48 bosons on Haldane's sphere at 2l = 13 with V₀ and V₂ repulsion

N = 48 bosons share the 14 orbitals of one Landau level on a sphere, a finite shell with l = 13/2. That is one flux quantum below the value 2l = (1/3) N − 2 of the Read–Rezayi ν = 3 state. With n_m the number of pairs of angular momentum 2l − m (m even), and Haldane's pseudopotentials V_m as coefficients,
H = n₀ + 0.25 n₂.
Bound the ground-state energy E.

Bounds are rounded outwards (lower ones down, upper ones up), and the certificate's constant down. Gaps come from the printed numbers.

The 7 numbers n_m ≥ 0 sum to 1128. Spread evenly over the pair states they give 351.83, the mean energy of all 6.6×10¹² states. The occupations 9 0 0 3 0 0 0 27 0 0 0 0 0 9 of the L_z orbitals give E ≤ 262.72. An unrestricted condensate (0.1 s) gives E ≤ 270.03. Gaps to the best upper bound are given as shares of the 89.11 gained below that mean.

Minimizing ⟨H⟩ over mean n_m, under conditions that every state obeys, bounds E from below. The rank-k density multipole has the square G_k = 48 + 2 Σ R_k(m) n_m ≥ 0, where the 6j symbol in R_k(m) = 14(−1)^m{13/2 13/2 13−m; 13/2 13/2 k} makes it a polynomial in x = (13 − m)(14 − m)/97.5 − 1: R₁ = x, R₂ = (195 x² + 2 x − 65)/128.
With G₁ alone, the minimum 36.42 has n₂ = 1020/7 and n₄ = 6876/7, where R₁ ≈ 0.354, −0.077 and G₁ = 0. Dually, with rounded multipliers, every V_m ≥ 0.0446 + 0.5804 R₁, and Σ R_k n_m ≥ −24, so E ≥ 1128·0.0446 − 24·0.5804 ≥ 36.37.
With G₁ and G₂ alone, the minimum 182.86 has n₂ ≈ 731.47, n₄ ≈ 116.96 and n₁₂ ≈ 279.57, where R₂ ≈ −0.312, −0.500, 0.938 and G₁ = G₂ = 0. Dually, again with rounded multipliers, every V_m ≥ 0.1778 + 0.4554 R₁ + 0.2857 R₂, so E ≥ 1128·0.1778 − 24·0.7411 ≥ 182.77.
With G₁, …, G₃ alone, the minimum 238.04 has n₀ ≈ 228.22, n₂ ≈ 39.29, n₄ ≈ 672.69 and n₁₂ = 187.8, where R₃ ≈ 0.421, −0.450, 0.093, −0.877 and G₁ = G₂ = G₃ = 0.
With G₁, …, G₅ alone, the minimum 239.03 has n₀ ≈ 214.86, n₂ ≈ 96.68, n₄ ≈ 601.81, n₁₀ ≈ 118.15 and n₁₂ ≈ 96.50, where R₅ ≈ 0.111, 0.274, −0.058, 0.231, −0.692 and G₁ = G₂ = G₃ = G₅ = 0.
Each row gives the bound, and the multipole that its minimum violates most, both from unrounded n_m.
conditions | E ≥ | gap | worst multipole | time
G_k, k ≤ 1 | 36.42 | 254% | G₂ = −1025 | <1 ms
G_k, k ≤ 2 | 182.86 | 90% | G₃ = −1080 | <1 ms
G_k, k ≤ 3 | 238.04 | 28% | G₅ = −218 | <1 ms
G_k, k ≤ 4 | 238.04 | 28% | G₅ = −218 | <1 ms
G_k, k ≤ 5 | 239.03 | 27% | G₆ = −267 | <1 ms
G_k, k ≤ 6 | 241.81 | 23% | G₇ = −88 | <1 ms
G_k, k ≤ 8 | 242.57 | 23% | all ≥ 0 | <1 ms

A rounded certificate for the full linear program subtracts
0.254 G₁ + 0.2 G₂ + 0.07 G₃ + 0.003 G₅ + 0.015 G₆ + 0.009 G₇
from H, leaving the constant −26.448000 and pair energies ≥ 0.238028. So E ≥ 1128·0.238028 − 26.448000 ≥ 242.04. The best trial state's excess of 20.68 over that sits, by unrounded values, in G₁ (39%), G₂ (29%), G₃ (15%), G₇ (8%) and G₆ (6%), with the other 3% in smaller terms. The unrounded certificate, which isn't printed, proves the stronger 242.57.

In all, 242.57 ≤ E ≤ 262.72, with the lower bound from the unrounded certificate.

The mean n_m at each optimum, and the structure factor from all the unrounded n_m (uncertified):
m | x | spread evenly | linear program | best trial
0 | 0.87 | 290.06 | 200.26 | 205.89
2 | 0.35 | 247.09 | 169.27 | 227.31
4 | −0.08 | 204.11 | 478.39 | 350.18
6 | −0.43 | 161.14 | 52.64 | 128.95
8 | −0.69 | 118.17 | 72.49 | 58.97
10 | −0.88 | 75.20 | 36.18 | 88.81
12 | −0.98 | 32.23 | 118.78 | 67.89
G_k/48 for k = 1, …, 12, linear program: 0, 0, 0, 12.26, 0, 0, 0, 9.43, 7.97, 4.53, 4.88, 0.25.
Best trial: 0.66, 0.63, 0.91, 8.23, 1.83, 1.74, 3.60, 5.63, 6.41, 5.58, 3.68, 2.37.

Adding ⟨H⟩ ≤ 262.72 and extremizing each quantity proves that every ground state has 148.40 ≤ ⟨n₀⟩ ≤ 237.24, 101.94 ≤ ⟨n₂⟩ ≤ 436.63, ⟨G₄⟩ ≤ 610.87 and G₁ ≤ 79.2. As L(L + 1) = 48.75 G₁, its angular momentum is L ≤ 61, out of a possible 312.